A particle in a floor plan of nine rectangles

· A · ·
B C D E
F G H I

The columns are 4, 3, 4 and 2 wide, and the rows, from the top, 1, 2 and 1 high. Bound the lowest eigenvalue λ of the continuum −∇² in the lettered region, with ψ = 0 on its walls. How is the kinetic energy shared between the directions?

Bounds, including the ranges in percent, are rounded outwards (lower ones down, upper ones up). Gaps and those ranges come from the printed bounds.

Enlarging the region lowers λ, so the enclosing 13×4 box gives λ ≥ π²(1/169 + 1/16) ≥ 0.6752. Rounding it into a disc of the same area 42 also lowers it (Faber–Krahn), so λ ≥ 2.4048²π/42 ≥ 0.4325. Along a wall-to-wall chord of length ℓ, the kinetic energy is at least π²/ℓ² per unit probability. Summed over the axis-parallel chords through a point, 1/ℓ² is 1/169 + 1/16 = 185/2704 in C and G; 1/169 + 1/9 = 178/1521 in B, D, E, F, H and I; 1/16 + 1/9 = 25/144 in A. So λ ≥ 185π²/2704 ≥ 0.6752.

The inscribed 13×3 rectangle BCDEFGHI gives λ ≤ 178π²/1521 ≤ 1.156. A better trial state mixes the normalized ground states of two rectangles, each extended by zero: u₁ on BCDEFGHI (13×3, level 1.156) and u₂ on ACG (3×4, level 1.714). Where they overlap, (∫uᵢuⱼ, ∫∇uᵢ·∇uⱼ) is (0.522, 0.353) for u₁u₂. These are rounded to the safe side, and ψ = 10u₁ + 3u₂ has ∫ψ² ≥ 140.32 and ∫|∇ψ|² ≤ 152.206, so λ ≤ 1.085.

Hersch's method gives each shared edge its own number p, and adds p∫ψ² over that edge to the energy on one side and −p∫ψ² on the other, which changes nothing in total. Each rectangle then separates into intervals with these Robin coefficients at their ends (∞ at walls), and λ is at least the lowest rectangle's level. The table gives each interval's two coefficients and its ground state, with rounded constants and coordinates measured within the rectangle, and adds up the exact levels, each rounded down.

rectangle | x ends: ground state | y ends: ground state | level ≥
A | (∞, ∞): sin(πx/3) | (−1.05, ∞): sinh(0.389(1−y)) | 1.096 − 0.152 = 0.944
B | (∞, −0.48): sinh(0.456x) | (0.66, ∞): sin(1.06(2−y)) | −0.208 + 1.130 = 0.922
C | (0.48, 0.45): cos(0.500x − 0.77) | (0.73, 1.05): cos(0.818y − 0.73) | 0.249 + 0.669 = 0.918
D | (−0.45, 0.56): sinh(0.447(4−x) + 1.1) | (0.65, ∞): sin(1.06(2−y)) | −0.200 + 1.124 = 0.924
E | (−0.56, ∞): sinh(0.304(2−x)) | (0.48, ∞): sin(1.01(2−y)) | −0.093 + 1.015 = 0.922
F | (∞, −0.27): sinh(0.123x) | (∞, −0.66): sin(0.976y) | −0.016 + 0.953 = 0.937
G | (0.27, 0.25): cos(0.391x − 0.60) | (∞, −0.73): sin(0.876y) | 0.152 + 0.767 = 0.919
H | (−0.25, 0.78): sinh(0.193(4−x) + 0.25) | (∞, −0.65): sin(0.990y) | −0.038 + 0.979 = 0.941
I | (−0.78, ∞): sinh(0.686(2−x)) | (∞, −0.48): sin(1.19y) | −0.471 + 1.407 = 0.936

Hence λ ≥ 0.918, set by C. Subdividing tightens this. Each row below uses the optimal p on its grid for the lower bound, and Rayleigh–Ritz with piecewise biquadratic functions for the upper one. Graded parts grow as 1:3:5:… from both ends.

parts per side | numbers p | functions | lower | upper | gap/upper | time
1 | 11 | 23 | 0.922 | 0.987 | 6.6% | 4 ms
2 equal | 58 | 117 | 0.933 | 0.979 | 4.7% | 10 ms
4 equal | 260 | 521 | 0.951 | 0.975 | 2.5% | 20 ms
8 equal | 1096 | 2193 | 0.961 | 0.973 | 1.2% | 80 ms
8 graded | 1096 | 2193 | 0.9666 | 0.9715 | 0.50% | 80 ms
16 graded | 4496 | 8993 | 0.9698 | 0.9713 | 0.15% | 0.4 s

The certificate's 0.918 closes 82% of the gap between the chords' 0.6752 and the upper bound 0.9713.

Let T be the ground state's kinetic energy along the x axis. Multiplying that term by t is the same as dividing lengths along the axis by √t, and the new level is at most 0.9713 + (t − 1)T.

t | lower | upper | hence
0.25 | 0.7720 | 0.7735 | T ≤ 0.266
0.64 | 0.8987 | 0.9009 | T ≤ 0.202
0.81 | 0.9353 | 0.9377 | T ≤ 0.190
1.21 | 1.0000 | 1.0024 | T ≥ 0.136
1.44 | 1.0292 | 1.0315 | T ≥ 0.131
4 | 1.2449 | 1.2468 | T ≥ 0.0912

With 0.9698 ≤ λ ≤ 0.9713, T is 14% to 20% of λ along x (the best trial state has 16.6%).